Exactly solvable pieces for the spin-1/2 Heisenberg model on the square-kagome lattice with the short diagonals of its octagons, J = (1, 1, 1, 1)

Spins 1/2 sit on the infinite square-kagome lattice with the short diagonals of its octagons. Its 2D cell has six sites (A1, A2, B1 to B4), and B2(1,0) is B2 shifted by (1,0) cells. Each cell's 20 bonds form four symmetry classes:
class 1, J₁ = 1: A1–B1, A1–B2, A1–B3, A1–B4, A2–B1, A2–B2(1,0), A2–B3(1,−1), A2–B4(0,−1) (making a connected net)
class 2, J₂ = 1: B1–B2, B1–B4(0,−1), B2–B3(0,−1), B3–B4 (making squares)
class 3, J₃ = 1: A1–A2, A1–A2(−1,0), A1–A2(0,1), A1–A2(−1,1) (short diagonals, making a connected net)
class 4, J₄ = 1: B1–B2(1,0), B1–B4, B2–B3, B3–B4(−1,0) (short diagonals, making squares)
H = Σ J Sᵢ·Sⱼ counts each bond once, with ħ = 1. Bound the ground-state energy per site, e.

Decimal bounds are rounded outwards (lower ones down, upper ones up). Gaps and percentages come from the printed numbers.

Let cₖ be the mean of ⟨S·S⟩ over class k. The classes have 4/3, 2/3, 2/3 and 2/3 bonds per site, so e = (4/3)c₁ + (2/3)c₂ + (2/3)c₃ + (2/3)c₄. An operator inequality on a small piece, averaged over its symmetry copies, constrains c₁, c₂, c₃ and c₄ in any state. Minimizing e under such constraints gives a lower bound. A piece's sites are numbered as listed, and a sum of spins shares its letter with its quantum number.

Single bonds allow −3/4 ≤ c₁, c₂, c₃, c₄ ≤ 1/4, so e ≥ −5/2, with the optimum c = (−3/4, −3/4, −3/4, −3/4).

Stars.
(a) On the six-arm star {B1, A1, A2, B2, B4, B2(1,0), B4(0,−1)}, K = S₂+…+S₇ and T = S₁+K give S₁·K = (1/2)T(T+1) − (1/2)K(K+1) − 3/8, with minimum −2 at (K, T) = (3, 5/2) (next −3/2 at (2, 3/2), then −1 at (1, 1/2)). Its bonds 1–2, 1–3 (class 1), 1–4, 1–7 (class 2) and 1–5, 1–6 (class 4) give 2c₁ + 2c₂ + 2c₄ ≥ −2, which the last optimum's −9/2 violates.
(b) On the eight-arm star {A1, A2, B1, B2, B3, B4, A2(−1,0), A2(0,1), A2(−1,1)}, K = S₂+…+S₉ and T = S₁+K give S₁·K = (1/2)T(T+1) − (1/2)K(K+1) − 3/8, with minimum −5/2 at (K, T) = (4, 7/2) (next −2 at (3, 5/2), then −3/2 at (2, 3/2)). Its bonds 1–3, 1–4, 1–5, 1–6 (class 1) and 1–2, 1–7, 1–8, 1–9 (class 3) give 4c₁ + 4c₃ ≥ −5/2, which the last optimum's −6 violates.
By (a) and (b), e = (1/3)(2c₁ + 2c₂ + 2c₄) + (1/6)(4c₁ + 4c₃) ≥ −2/3 − 5/12 = −13/12, now at c = (−3/8, −1/4, −1/4, −3/8).

Simplices.
(c) On the triangle {A1, B1, B4}, T = S₁+S₂+S₃ gives S₁·S₂ + S₁·S₃ + S₂·S₃ = (1/2)T(T+1) − 9/8, with minimum −3/4 at T = 1/2 (next 3/4 at 3/2). Its bonds 1–2, 1–3 (class 1) and 2–3 (class 4) give 2c₁ + c₄ ≥ −3/4, which the last optimum's −9/8 violates.
(d) The triangle {A1, B1, B2} has the levels of (c). Its bonds 1–2, 1–3 (class 1) and 2–3 (class 2) give 2c₁ + c₂ ≥ −3/4, which the last optimum's −1 violates.
The new optimum also rests on pieces of an earlier kind.
(e) On the four-arm star {A1, A2, A2(−1,0), A2(0,1), A2(−1,1)}, K = S₂+S₃+S₄+S₅ and T = S₁+K give S₁·K = (1/2)T(T+1) − (1/2)K(K+1) − 3/8, with minimum −3/2 at (K, T) = (2, 3/2) (next −1 at (1, 1/2), then 0 at (0, 1/2)). Its four bonds of class 3 give 4c₃ ≥ −3/2, which the last optimum's −1 satisfies.
(f) The four-arm star {B1, B2, B4, B2(1,0), B4(0,−1)} has the levels of (e). Its bonds 1–2, 1–5 (class 2) and 1–3, 1–4 (class 4) give 2c₂ + 2c₄ ≥ −3/2, which the last optimum's −5/4 satisfies.
By (e), (f), (c) and (d), e = (1/6)(4c₃) + (1/6)(2c₂ + 2c₄) + (1/3)(2c₁ + c₄) + (1/3)(2c₁ + c₂) ≥ −1/4 − 1/4 − 1/4 − 1/4 = −1, now at c = (−3/16, −3/8, −3/8, −3/8).

Complete multipartite pieces.
(g) On the square pyramid {A1, B1, B3, B2, B4}, K = S₂+S₃, L = S₄+S₅ and T = S₁+K+L give S₁·K + S₁·L + K·L = (1/2)T(T+1) − (1/2)L(L+1) − (1/2)K(K+1) − 3/8, with minimum −2 at (K, L, T) = (1, 1, 1/2) (next −1 at (0, 1, 1/2)), up to swapping like groups of sites. Its bonds 1–2, 1–3, 1–4, 1–5 (class 1), 2–4, 3–5 (class 2) and 2–5, 3–4 (class 4) give 4c₁ + 2c₂ + 2c₄ ≥ −2, which the last optimum's −9/4 violates.
By (e) and (g), e = (1/6)(4c₃) + (1/3)(4c₁ + 2c₂ + 2c₄) ≥ −1/4 − 2/3 = −11/12, now at c = (−3/16, −3/8, −3/8, −1/4).

Pieces with weighted inner bonds.
(h) On the 7-site piece {B1, A1, B2, B4, A2, B2(1,0), B4(0,−1)}, K = S₃+S₄, L = S₂+K, M = S₆+S₇, N = S₅+M, P = L+N and T = S₁+P give 3S₁·P + S₅·M + S₂·K = (3/2)T(T+1) − (3/2)P(P+1) + (1/2)N(N+1) − (1/2)M(M+1) + (1/2)L(L+1) − (1/2)K(K+1) − 15/8, with minimum −5 at (K, L, M, N, P, T) = (1, 1/2, 1, 1/2, 1, 1/2), (1, 1/2, 1, 3/2, 2, 3/2) and (1, 3/2, 1, 3/2, 3, 5/2) (next −4 at (0, 1/2, 1, 1/2, 1, 1/2) and (0, 1/2, 1, 3/2, 2, 3/2)), up to swapping like groups of sites. Its bonds 1–2, 1–5, 2–3, 2–4, 5–6, 5–7 (class 1), 1–3, 1–7 (class 2) and 1–4, 1–6 (class 4), counted with their weights, give 10c₁ + 6c₂ + 6c₄ ≥ −5, which the last optimum's −45/8 violates.
(i) On the four-triangle windmill {A1, A2, B1, B2, A2(−1,0), B3, A2(−1,1), B4, A2(0,1)}, K = S₂+S₃, L = S₄+S₅, M = S₆+S₇, N = S₈+S₉, P = K+L+M+N and T = S₁+P give 2S₁·P + S₈·S₉ + S₆·S₇ + S₄·S₅ + S₂·S₃ = T(T+1) − P(P+1) + (1/2)N(N+1) + (1/2)M(M+1) + (1/2)L(L+1) + (1/2)K(K+1) − 15/4, with minimum −4 at (K, L, M, N, P, T) = (0, 0, 0, 1, 1, 1/2), (0, 0, 1, 1, 2, 3/2), (0, 1, 1, 1, 3, 5/2) and (1, 1, 1, 1, 4, 7/2) (next −3), up to swapping like groups of sites. Its eight class-1 and four class-3 bonds, counted with their weights, give 12c₁ + 8c₃ ≥ −4, which the last optimum's −21/4 violates.
By (e), (h) and (i), e = (7/54)(4c₃) + (1/9)(10c₁ + 6c₂ + 6c₄) + (1/54)(12c₁ + 8c₃) ≥ −7/36 − 5/9 − 2/27 = −89/108, now at c = (−1/12, −5/18, −3/8, −5/12).

Trial states give upper bounds.
Put A2, B2 and B4 down and A1, B1 and B3 up in every cell. Then 4 of 8, 4 of 4, 4 of 4 and 4 of 4 bonds are antiparallel, so c = (0, −1/4, −1/4, −1/4) and e ≤ −1/2 = −0.5.
On each antiparallel bond, with i up and j down, now apply exp(−2iθ SˣᵢSʸⱼ), and write s = sin θ, u = cos θ. These gates commute, and a partner of spin S shortens a site's mean spin by u^(2S). Summing 2S over a site's partners gives m = 6 (A1, A2) and 5 (B1, B2, B3, B4). With g = uᵐ⁻¹, a gated bond's ⟨S·S⟩ is multiplied by gᵢgⱼ + s(gᵢ + gⱼ), and any other's by u^(2S) for each partner that its ends don't share:
  c₁ = (1/8)u⁵ − (1/8)u⁹ − (1/8)su⁴ − (1/8)su⁵
  c₂ = −(1/4)u⁸ − (1/2)su⁴
  c₃ = −(1/4)u¹⁰ − (1/2)su⁵
  c₄ = −(1/4)u⁸ − (1/2)su⁴
At s = 0.22, c ≈ (−0.0388, −0.3046, −0.2922, −0.3046) and e ≤ −0.6526.
Or isolate the bond {A1, A2} and the square {B1, B3, B2, B4}, repeated in every cell. Rotation-averaged ground states make all other bonds vanish. On {B1, B3, B2, B4}, K = S₁+S₂, L = S₃+S₄ and T = K+L give K·L = (1/2)T(T+1) − (1/2)L(L+1) − (1/2)K(K+1), with minimum −2 at (K, L, T) = (1, 1, 0). So e ≤ (−3/4 − 2)/6 = −11/24 < −0.4583.

Each row keeps the pieces above it, except in the last column. Gaps run from the exact fractions above to the −0.6526 of the gated state, relative to its magnitude.
pieces added | inequalities kept for these pieces (the strongest for each left side) | e ≥ | gap | e ≥ from these and single bonds
single bonds | 8 | −2.5000 | 283% | −2.5000
stars | 22 | −1.0834 | 66% | −1.0834
simplices | 3 | −1.0000 | 53% | −1.5000
complete multipartite pieces | 9 | −0.9167 | 40% | −1.0000
pieces with weighted inner bonds | 108 | −0.8241 | 26% | −0.8575
The last column also rests on:
  4c₃ ≥ −2, from equal weights on the square {A1, A1(1,0), A2, A2(0,1)} (opposite corners first)
  4c₁ + 4c₂ + c₃ + 4c₄ ≥ −15/4, from weights 2 (1–2, 1–3, 1–4, 1–5, 1–6, 1–7) and 1 (6–7) on the 7-site piece {B1, B2, B4, B2(1,0), B4(0,−1), A1, A2}
  8c₁ + 2c₂ + 8c₃ ≥ −9/2, from weights 2 (1–2, 1–3, 1–4, 1–5, 1–6, 1–7, 1–8, 1–9) and 1 (6–7, 8–9) on the 9-site piece {A1, A2, A2(−1,0), A2(0,1), A2(−1,1), B1, B2, B3, B4}
  8c₁ + 8c₃ + 2c₄ ≥ −9/2, from weights 2 (1–2, 1–3, 1–4, 1–5, 1–6, 1–7, 1–8, 1–9) and 1 (6–7, 8–9) on the 9-site piece {A1, A2, A2(−1,0), A2(0,1), A2(−1,1), B1, B4, B2, B3}
  for simplices, e = (2/3)c₂ + (2/3)c₃ + (2/3)(2c₁ + c₄) ≥ −1/2 − 1/2 − 1/2 = −3/2
  for complete multipartite pieces, e = (1/6)(4c₃) + (1/3)(4c₁ + 2c₂ + 2c₄) ≥ −1/3 − 2/3 = −1
  for pieces with weighted inner bonds, e = (22/249)(4c₁ + 4c₂ + c₃ + 4c₄) + (10/249)(10c₁ + 6c₂ + 6c₄) + (3/83)(8c₁ + 2c₂ + 8c₃) + (3/83)(8c₁ + 8c₃ + 2c₄) ≥ −55/166 − 50/249 − 27/166 − 27/166 = −427/498
Of the inequalities kept in all rows together, 129 aren't printed above, as no bound in the table needs them.

So −0.8241 ≤ e ≤ −0.6526. The gated state leaves slack 0.3312 in (e), 0.9568 in (h) and 1.1968 in (i). Multiplied by 7/54, 1/9 and 1/54, that is 25%, 62% and 13% of the gap of 0.1715. With e ≤ −0.6526, single bonds and the lettered inequalities force −0.292 ≤ c₁ ≤ 0.074; c₂ ≤ 0.147; −0.375 ≤ c₃ ≤ −0.050; c₄ ≤ 0.147.

Varying J₃ alone also uses:
  8c₁ + 2c₂ ≥ −5/2, from weights 2 (1–2, 1–3, 1–4, 1–5) and 1 (2–3, 4–5) on the bow tie {A1, B1, B2, B3, B4}
  8c₁ + 2c₄ ≥ −5/2, from weights 2 (1–2, 1–3, 1–4, 1–5) and 1 (2–3, 4–5) on the bow tie {A1, B1, B4, B2, B3}
  11c₁ + 2c₂ + 2c₃ + 2c₄ ≥ −15/4, from weights 5 (1–2) and 2 (1–3, 1–4, 1–5, 2–3, 2–4, 2–5) on the 5-site piece {A1, B1, A2, B2, B4}
The bound is then a broken line:
J₃ | optimal c | e ≥
0 to 2/23 | (−5/19, −15/76, −5/152, −15/76) | −35/57 − (5/228)J₃
2/23 to 2/9 | (−13/56, −19/112, −17/112, −31/112) | −17/28 − (17/168)J₃
2/9 to 2 | (−1/12, −5/18, −3/8, −5/12) | −31/54 − (1/4)J₃